Completing the square for a well with exponential walls

(a) A particle on the line has H = −d²/dx² + V with V = 9e^(−2x) + (1/4)e^(2x) (ħ²/2m = 1). E₀ is its lowest energy. Bound E₀ from below by factorizing H, and from above by a trial state.
(b) As in (a), with V = 9e^(−2x) + 9e^(2x).

Bounds are rounded outwards (lower ones down, upper ones up). Gaps, and the percentages by which bounds miss, come from the rounded numbers as printed.

(a) Put y = e^(−x) > 0, so that y′ = −y and V = 9y² + 1/(4y²).

For real W(x), integrating ‖ψ′ + Wψ‖² by parts gives H = A†A + U, with A = d/dx + W and U = V + W′ − W². As A†A ≥ 0, E₀ ≥ inf U, and a number lies under U if the difference can be written with no negative term.

With W = a/y, U = 9y² + a/y + (1/4 − a²)/y², and inf U is largest near a = 0.204. For W = 1/(4y),
  W′ = 1/(4y) and W² = 1/(16y²)
  U = 9y² + 1/(4y) + 3/(16y²)
  y²(U − 25/8) = 9y⁴ − 25y²/8 + y/4 + 3/16 = (y − 2/5)²(9y² + 36y/5 + 75/64) + 37y²/1600 + 71y/2000 ≥ 0
so E₀ ≥ 25/8 > 3.12.

With W = by + a/y, U = (9 − b²)y² − by − 2ab + a/y + (1/4 − a²)/y², and inf U is largest near a = 0.500 and b = −3.00. For W = 1/(2y) − 3y,
  W′ = 3y + 1/(2y) and W² = 9y² − 3 + 1/(4y²)
  U = 3y + 3 + 1/(2y)
  y(U − 87/16) = 3y² − 39y/16 + 1/2 = 3(y − 13/32)² + 5/1024 ≥ 0
so E₀ ≥ 87/16 > 5.43.

Upper bound. The mean energy of any trial state is at least E₀. Take ψ = φ = y³ e^(−7y), so that ψ′/φ = 7y − 3. Averaging over the normalized φ², ⟨yⁿ⁺¹⟩/⟨yⁿ⟩ = (n + 6)/14, so ⟨1/y²⟩ = 49/5, ⟨y⟩ = 3/7 and ⟨y²⟩ = 3/14. Then
  kinetic = ⟨49y² − 42y + 9⟩ = 21/2 − 18 + 9 = 3/2
  potential = ⟨9y² + 1/(4y²)⟩ = 27/14 + 49/20 = 613/140
and E₀ ≤ 3/2 + 613/140 = 823/140 < 5.88.

So 5.43 ≤ E₀ ≤ 5.88, a gap of 17% of the zero-point energy (2.68). Numerically (uncertified) E₀ ≈ 5.679. On the same scale the lower bounds 3.12 and 5.43 miss it by 95% and 9.3%, and the upper by 7.5%. In the numerical state, and for the last W, ⟨A†A⟩ makes up 4% of E₀ − 87/16 and ⟨U − 87/16⟩ the other 96%.

(b) Put y = e^(−x) > 0, so that y′ = −y and V = 9y² + 9/y².

With W = ay, U = (9 − a²)y² − ay + 9/y², and inf U is largest near a = −0.500. For W = −y,
  W′ = y and W² = y²
  U = 8y² + y + 9/y²
  y²(U − 143/8) = 8y⁴ + y³ − 143y²/8 + 9 = (y − 1)²(8y² + 17y + 7) + (9/8)(y − 4/3)² ≥ 0
so E₀ ≥ 143/8 > 17.87.

With W = by + a/y, U = (9 − b²)y² − by − 2ab + a/y + (9 − a²)/y², and inf U is largest near a = 3.00 and b = −3.00. For W = 3/y − 3y,
  W′ = 3y + 3/y and W² = 9y² − 18 + 9/y²
  U = 3y + 18 + 3/y
  y(U − 24) = 3y² − 6y + 3 = 3(y − 1)² ≥ 0
so E₀ ≥ 24.

Upper bound. Take ψ = φ = y^(13/2) e^(−6y), so that ψ′/φ = 6y − 13/2. Averaging over the normalized φ², ⟨yⁿ⁺¹⟩/⟨yⁿ⟩ = (n + 13)/12, so ⟨1/y²⟩ = 12/11, ⟨y⟩ = 13/12 and ⟨y²⟩ = 91/72. Then
  kinetic = ⟨36y² − 78y + 169/4⟩ = 91/2 − 169/2 + 169/4 = 13/4
  potential = ⟨9y² + 9/y²⟩ = 91/8 + 108/11 = 1865/88
and E₀ ≤ 13/4 + 1865/88 = 2151/88 < 24.45.

So 24.00 ≤ E₀ ≤ 24.45, a gap of 7.2% of the zero-point energy (6.24). Numerically (uncertified) E₀ ≈ 24.241. On the same scale the lower bounds 17.87 and 24.00 miss it by 102% and 3.9%, and the upper by 3.3%. In the numerical state, and for the last W, ⟨A†A⟩ makes up 2% of E₀ − 24 and ⟨U − 24⟩ the other 98%.